Pairing of 7 active electrons in levels of a periodic 4×6 tight-binding lattice: quasi-spin bounds

Above one frozen level, the model keeps five levels at ε = 0, 1, 2, 3, 4 (in model units), with room for 2, 2, 6, 2, 6 time-reversed pairs. Of the 7 electrons, one in level 3 stays unpaired (seniority 1), and its fixed energy 2 is left out. With p_j pairs in level j, and S₊ = Σ S_j₊ creating a pair in any state,
H = 2 p₂ + 4 p₃ + 6 p₄ + 8 p₅ − G S₊S₋, G = 0.25.
Bound the lowest energy E in this sector.

Bounds are rounded outwards (lower ones down, upper ones up), and the terms that go into them to the safe side. Gaps come from the printed numbers, unless stated otherwise.

Blocking leaves Ω = 2, 2, 5, 2, 6 places for 3 pairs. The levels are quasi-spins 1, 1, 5/2, 1, 3, with S_j₊S_j₋ = p_j(Ω_j − p_j + 1). The Fermi sea p = (2, 1, 0, 0, 0) gives E ≤ 2 − 0.25·(2·1 + 1·2) = 1. The total quasi-spin is ≤ 17/2, so its Casimir gives S₊S₋ ≤ 3·15 = 45 and E ≥ 2 − 0.25·45 = −9.25. The state φ that attains 45 fills each level to 3/17, and has energy (3/17)·84 − 11.25 ≤ 3.574.

Cooper pairs as bosons. Since p_j ≥ S_j₊S_j₋/Ω_j, Cauchy–Schwarz shows that each pair has at least the energy z, for any z < 0 with G Σ Ω_j/(2ε_j − z) ≤ 1. At z = −1.3043 that sum is 0.25·(2/1.3043 + 2/3.3043 + 5/5.3043 + 2/7.3043 + 6/9.3043) < 1, so E ≥ 3·(−1.3043) ≥ −3.913.

Two-level pieces. Write H as a sum of four pieces, each with one step of the spectrum and a share of G, so that E is at least the sum of their minima. With q pairs above level k, a piece is tridiagonal in q, for two quasi-spins that Perron–Frobenius makes maximal.
k | piece | quasi-spins | q | lowest ≥
1 | 2 q − 0.0875 S₊S₋ | 1, 15/2 | 1 to 3 | 0.0987
2 | 2 q − 0.1025 S₊S₋ | 2, 13/2 | 0 to 3 | −1.5142
3 | 2 q − 0.0475 S₊S₋ | 9/2, 4 | 0 to 3 | −1.1940
4 | 2 q − 0.0125 S₊S₋ | 11/2, 3 | 0 to 3 | −0.3501
Piece 1 has diagonal (0.5125, 1.375, 2.5875) and off-diagonal −0.0875·(√56, √78). Shifted by −0.0987, its pivots are 0.414, 0.240, 0.0023 > 0.
Piece 2 has diagonal (−0.615, 0.0525, 1.13, 2.6175) and off-diagonal −0.1025·(√78, 12, √132). Shifted by 1.5142, its pivots are 0.899, 0.655, 0.336, 1.9×10⁻⁵ > 0.
Piece 3 has diagonal (−0.9975, 0.86, 2.9075, 5.145) and off-diagonal −0.0475·(√168, √224, √162). Shifted by 1.1940, its pivots are 0.197, 0.125, 0.0581, 0.043 > 0.
Summing all four, E ≥ −2.960.

Cauchy–Schwarz. With weights w = 0.224, 0.221, 0.293, 0.08, 0.182 of sum 1, S₊S₋ ≤ Σ S_j₊S_j₋/w_j, so H ≥ Σ f_j(p_j) with convex f_j:
f₁ = −(0.25/0.224) p(3 − p), increments −2.232, 0
f₂ = 2 p − (0.25/0.221) p(3 − p), increments −0.262, 2.000
f₃ = 4 p − (0.25/0.293) p(6 − p), increments −0.266, 1.440, 3.147, 4.853, 6.560
f₄ = 6 p − (0.25/0.08) p(3 − p), increments −0.250, 6.000
f₅ = 8 p − (0.25/0.182) p(7 − p), increments −0.242, 2.505, 5.253, 8.000, 10.747, 13.495
The 3 smallest increments end at −0.262 (next: −0.250) and give p = (1, 1, 1, 0, 0), so E ≥ −2.2322 − 0.2625 − 0.2663 + 0 + 0 ≥ −2.761.

Barta. No off-diagonal element of H is positive, so E is at least the least local energy Hψ/ψ of any ψ > 0. With the amplitude Π x_j^p_j on each placement of the 3 pairs, Hψ/ψ = Σ 2ε_j p_j − G[3 + (Σ p_j/x_j)(Σ (Ω_j − p_j) x_j)]. For x = 1, 0.5679, 0.2903, 0.2087, 0.1635, the five lowest of the 32 fillings p and the highest are
(0, 0, 3, 0, 0): 12 − 0.25·(3 + 10.3342·5.1148) ≥ −1.965
(2, 1, 0, 0, 0): 2 − 0.25·(3 + 3.7609·3.4178) ≥ −1.964
(0, 0, 0, 2, 1): 20 − 0.25·(3 + 15.69935·5.4048) ≥ −1.963
(0, 0, 0, 0, 3): 24 − 0.25·(3 + 18.3487·5.4952) ≥ −1.958
(0, 0, 0, 1, 2): 22 − 0.25·(3 + 17.024·5.45) ≥ −1.946
(0, 2, 0, 0, 1): 12 − 0.25·(3 + 9.638·4.6864) ≥ −0.042
So E ≥ −1.965.

The projected BCS state (S₁₊ + 0.48 S₂₊ + 0.25 S₃₊ + 0.17 S₄₊ + 0.12 S₅₊)³|blocked⟩/3! has a squared norm of about 1.71, the t³ coefficient of (1 + t)² (1 + 0.2304 t)² (1 + 0.0625 t)⁵ (1 + 0.0289 t)² (1 + 0.0144 t)⁶. It has ⟨p⟩ ≈ 1.49, 0.694, 0.551, 0.105, 0.159 and, from unrounded values, Σ 2ε_j⟨p_j⟩ ≤ 5.49578 and ⟨S₊S₋⟩ ≥ 27.22418, so E ≤ 5.49578 − 0.25·27.22418 ≤ −1.3102. Barta's least and greatest local energies Hψ/ψ for a converged ψ > 0 (32 components, 10 ms) give −1.3318 ≤ E ≤ −1.3317, with ⟨p⟩ ≈ 1.50, 0.693, 0.538, 0.0986, 0.167. That upper bound is a gain of 2.3317 on the sea, of which this projected state misses 0.92%.

The column G = 0.25 gives the gap from each lower bound above to −1.3317, as a share of that gain. The other two use their own gains, and retuned, unrounded bounds.
method | G = 0.0625 | G = 0.25 | G = 1 | time
Casimir | 3402% | 340% | 40% | <1 ms
bosons | 22% | 111% | 21% | 0.1 s
two-level pieces | 409% | 70% | 2.4% | 60 ms
Cauchy–Schwarz | 437% | 61% | 21% | 50 ms
Barta | 170% | 27% | 0.61% | 40 ms